Anisotropic two-photon Rabi model with a Stark term: bounds on ⟨σz⟩

A doublet (σz = ±1, σ₊ = σ₋† = |↑⟩⟨↓|) couples to an untruncated oscillator a. In units of a's quantum,
H = a†a + 2.5σz − 0.5σz a†a + 0.2(a²σ₊ + a†²σ₋) + 0.6(a†²σ₊ + a²σ₋).
Enclose ⟨σz⟩ in the lowest of the states that H connects to |0,↓⟩ (no quanta).

Bounds are rounded outwards (lower ones down, upper ones up), and pivots are rounded down. Widths come from the printed numbers.

a²σ₊ annihilates |0,↓⟩, and a†²σ₊ and a†²σ₋ alternately generate |0,↓⟩, |2,↑⟩, |4,↓⟩, |6,↑⟩, |8,↓⟩, …. In this chain d(n) = ⟨n|H|n⟩ and β(n) = ⟨n−1|H|n⟩², counting sites from 0.
|4j,↓⟩: d(2j) = 4j − 2.5 + 0.5(4j) = 6j − 2.5, β(2j) = 0.04(4j)(4j−1).
|4j+2,↑⟩: d(2j+1) = (4j+2) + 2.5 − 0.5(4j+2) = 2j + 3.5, β(2j+1) = 0.36(4j+2)(4j+1).
Thus d = −2.5, 3.5, 3.5, 5.5, 9.5, 7.5, 15.5, 9.5, … and β = 0, 0.72, 0.48, 10.8, 2.24, 32.4, 5.28, 65.52, ….

The lowest state is a trial state for H + εσz, whose lowest level therefore obeys E(ε) ≤ E(0) + ε⟨σz⟩. So E(0) is needed from above, and E(±ε) from below. The state ψ = (100, −14, 2, −1) has Σψ² = 10201 and Σdψ² = −25000 + 686 + 14 + 5.5 = −24294.5, and the links subtract 2(1400√0.72 + 28√0.48 + 2√10.8) ≥ 2427.8, so ⟨H⟩ ≤ (−24294.5 − 2427.8)/10201 ≤ −2.6195. Its own value of σz, (−10000 + 196 − 4 + 1)/10201 ≈ −0.961, is no bound.

For ε = 0.05, d(2j) = 6j − 2.55 and d(2j+1) = 2j + 3.55. For any weight q > 0, a link can lower the energy by at most qψ(n)² + (β/q)ψ(n−1)², by a completed square. So H ≥ diag R, with R(n) = d(n) − q(n) − β(n+1)/q(n+1) and q(0) = 0. The weights q(2j) = 0.5(4j) and q(2j+1) = 0.4(4j+2) give
R(2j) = 6j − 2.55 − 0.5(4j) − 0.9(4j+1) = 0.4j − 3.45,
R(2j+1) = 2j + 3.55 − 0.4(4j+2) − 0.08(4j+3) = 0.08j + 2.51.
Beyond site 3, R(n) ≥ R(4) = −2.65 ≥ x = −2.6679, so there the pivots of H − x, eliminated inwards by p(n) = d(n) − x − β(n+1)/p(n+1), are at least q(n). From q(4) = 4, rounding down:
p(3): 8.2179 − 2.24/4 → 7.6579
p(2): 6.1179 − 10.8/7.6579 → 4.7075
p(1): 6.2179 − 0.48/4.7075 → 6.1159
p(0): 0.1179 − 0.72/6.1159 → 0.0001
All are positive, so E(0.05) ≥ −2.6679.

For ε = −0.05, d(2j) = 6j − 2.45 and d(2j+1) = 2j + 3.45. The same q gives R(2j) = 0.4j − 3.35 and R(2j+1) = 0.08j + 2.41. Beyond site 3, R(n) ≥ R(4) = −2.55 ≥ x = −2.5718, and from q(4) = 4:
p(3): 8.0218 − 2.24/4 → 7.4618
p(2): 6.1218 − 10.8/7.4618 → 4.6744
p(1): 6.0218 − 0.48/4.6744 → 5.9191
p(0): 0.1218 − 0.72/5.9191 → 0.0001
So E(−0.05) ≥ −2.5718.

Hence ⟨σz⟩ ≥ (−2.6679 + 2.6195)/0.05 = −0.968 and ⟨σz⟩ ≤ (−2.6195 + 2.5718)/0.05 = −0.954. With more digits in the energies:
last site kept | ε | lower | upper | width/range of σz
1 | ±0.1 | −4.83 | 2.83 | 3.8
1 | ±0.01 | −39.3 | 37.3 | 38
1 | ±0.001 | −384 | 382 | 383
3 | ±0.1 | −0.9625 | −0.9591 | 0.0017
3 | ±0.01 | −0.9651 | −0.9566 | 0.0043
3 | ±0.001 | −1.002 | −0.919 | 0.042
9 | ±0.1 | −0.9622 | −0.9595 | 0.0014
9 | ±0.01 | −0.96102 | −0.96076 | 1.3e-4
9 | ±0.001 | −0.960907 | −0.960879 | 1.4e-5

The curvature −E″(0) ≈ 0.025 adds about 0.025|ε| to the width at small ε, while errors in the energies are divided by |ε|. From the row with last site 9 and ε = ±0.001, −0.960907 ≤ ⟨σz⟩ ≤ −0.960879.